A lower bound from overlapping impurity models for a 10-site piece of the triangular lattice in the Hubbard model

The sites, with one orbital each, lie on a triangular grid:

     1   2
   3   4   5
 6   7   8   9
      10

The 18 nearest-neighbour bonds are 1–2, 3–4–5, 6–7–8–9, 1–3, 1–4, 2–4, 2–5, 3–6, 3–7, 4–7, 4–8, 5–8, 5–9, 7–10 and 8–10. The Hamiltonian is H = −t Σ hᵢⱼ + U Σ nᵢ↑nᵢ↓, where hᵢⱼ = Σσ (c†ᵢσ cⱼσ + h.c.) hops along a bond. Here t = 1 and U = 4, so energies are in units of t.

We bound E₀, the lowest energy of this finite lattice model with 12 electrons, by writing H as small impurity models plus free electrons.

Bounds are rounded outwards (lower ones down, upper ones up). Gaps and their percentages come from the printed numbers.

The one-electron levels are −4.041, −1.879, −1.707, −0.331, 0.347, 0.605, 1.384, 1.532, 2 and 2.089, so 12 free electrons close a shell below a gap of 0.779. The best determinant found, which breaks spin symmetry with |n↑ − n↓| up to 0.72, gives 0.018 and a Lanczos vector of spin 0 over 44,100 determinants gives E₀ ≤ −1.292. The difference, 1.310, serves as the correlation energy.

Let P be the spin-summed density matrix of free electrons at a temperature τ. For τ = 1, the best of seven tried for single sites, the chemical potential is 0.86 and the occupations, each rounded from its full value, are 1.99, 1.88, 1.86, 1.54, 1.25, 1.13, 0.75, 0.68, 0.49 and 0.45. In P, site i is tied to just one other orbital, its bath fᵢ ∝ Σ Pᵢⱼcⱼ over j ≠ i. Since 4n↑n↓ = 2(n − 1)² + 2(n − 1), we take from H, for each site, the two-orbital piece 2(nᵢ − 1)² − vΣσ(c†ᵢσfᵢσ + h.c.) + a(nᵢ − 1) + b(Σσ f†ᵢσfᵢσ − 1), with fᵢ normalized. What remains has no interaction, and the lowest energies of all the parts add up to a lower bound, although the fᵢ overlap. A piece's lowest energy is taken over all electron numbers. Below, fᵢ is row i of 100P, rounded and without its smallest entries, for the first of the equivalent sites; v, a and b are tuned; and the slack is the piece's mean in the symmetry-averaged trial state less its bound.

sites | fᵢ ∝ | v | a | b | energy ≥ | slack
1, 2 | 31c₂ + 31c₃ + 26c₄ − 10c₅ − 9c₇ − 7c₆ − 6c₈ | 0.62 | −1.6 | −0.37 | −0.7149 | 0.098
3, 5 | 32c₆ + 31c₁ + 26c₇ + 25c₄ − 10c₂ − 9c₈ − 7c₁₀ − 6c₅ | 0.73 | −1.42 | −0.47 | −0.8442 | 0.126
4 | 26c₁ + 26c₂ + 25c₃ + 25c₅ + 24c₇ + 24c₈ − 10c₆ − 10c₉ − 9c₁₀ | 0.88 | −1.38 | −0.61 | −1.0749 | 0.087
6, 9 | 32c₃ + 31c₇ − 10c₄ − 7c₁ − 7c₈ − 6c₁₀ | 0.55 | −1.69 | −0.31 | −0.6335 | 0.093
7, 8 | 31c₆ + 31c₁₀ + 26c₃ + 26c₈ + 24c₄ − 9c₁ − 9c₅ − 7c₉ − 6c₂ | 0.94 | −1.37 | −0.68 | −1.1707 | 0.119
10 | 31c₇ + 31c₈ − 9c₄ − 7c₃ − 7c₅ − 6c₆ − 6c₉ | 0.47 | −1.68 | −0.25 | −0.5180 | 0.093

The 10 pieces add up to at least −8.3195. H's one-body matrix less theirs has eigenvalues e = 0.595, 1.961, 1.984, 2.050, 2.058, 2.059, 2.062, 2.092, 2.424 and 2.455, and the remainder is Σ e(n − 1) over those orbitals, plus (U/2)(12 − 10) = 4. With 12 electrons Σ e(n − 1) is at least 1.674, so E₀ ≥ 4 + 1.674 − 8.3195 = −2.6455. The 10 pieces' slacks add up to 1.052, which is 78% of the 1.3535 between this and the upper bound. The pieces take so much hopping that the gap at the Fermi level shrinks from 0.779 to almost nothing in the remainder.

With P unrounded, τ sets how far the baths reach. A piece can also be a bond with its baths (orthogonalized to it and each other), any one-body terms and tuned shares of U. Each bound is found and verified in about 0.1 s for sites and 1.5 s for bonds, and gaps are shares of the correlation energy.

τ | neighbours' share of Σ Pᵢⱼ², i ≠ j | E₀ ≥ from 10 sites | gap | E₀ ≥ from 18 bonds | gap
0.1 | 66% | −3.489 | 168% | −2.534 | 95%
0.2 | 70% | −3.337 | 156% | −2.472 | 90%
0.3 | 74% | −3.219 | 147% | −2.421 | 86%
0.5 | 82% | −2.993 | 130% | −2.319 | 78%
0.7 | 87% | −2.773 | 113% | −2.279 | 75%
1 | 92% | −2.636 | 103% | −2.299 | 77%
2 | 98% | −2.732 | 110% | −2.404 | 85%

Without baths, the bounds and gaps are −5.945 (355%) for sites, −5.168 (296%) for bonds, −3.711 (185%) for triples and −2.912 (124%) for connected sets of four. At best, −2.279 ≤ E₀ ≤ −1.292. At other U, the best of those temperatures give:

U | best determinant | E₀ ≤ | τ | E₀ ≥ from sites | gap | τ | E₀ ≥ from bonds | gap
0.5 | −12.1432 | −12.1728 | 0.1 | −12.2304 | 195% | 0.1 | −12.2029 | 102%
1 | −10.289 | −10.409 | 0.1 | −10.634 | 188% | 0.1 | −10.526 | 98%
2 | −6.609 | −7.103 | 1 | −7.733 | 128% | 0.2 | −7.536 | 88%
8 | 9.474 | 8.322 | 2 | 6.110 | 192% | 1 | 6.816 | 131%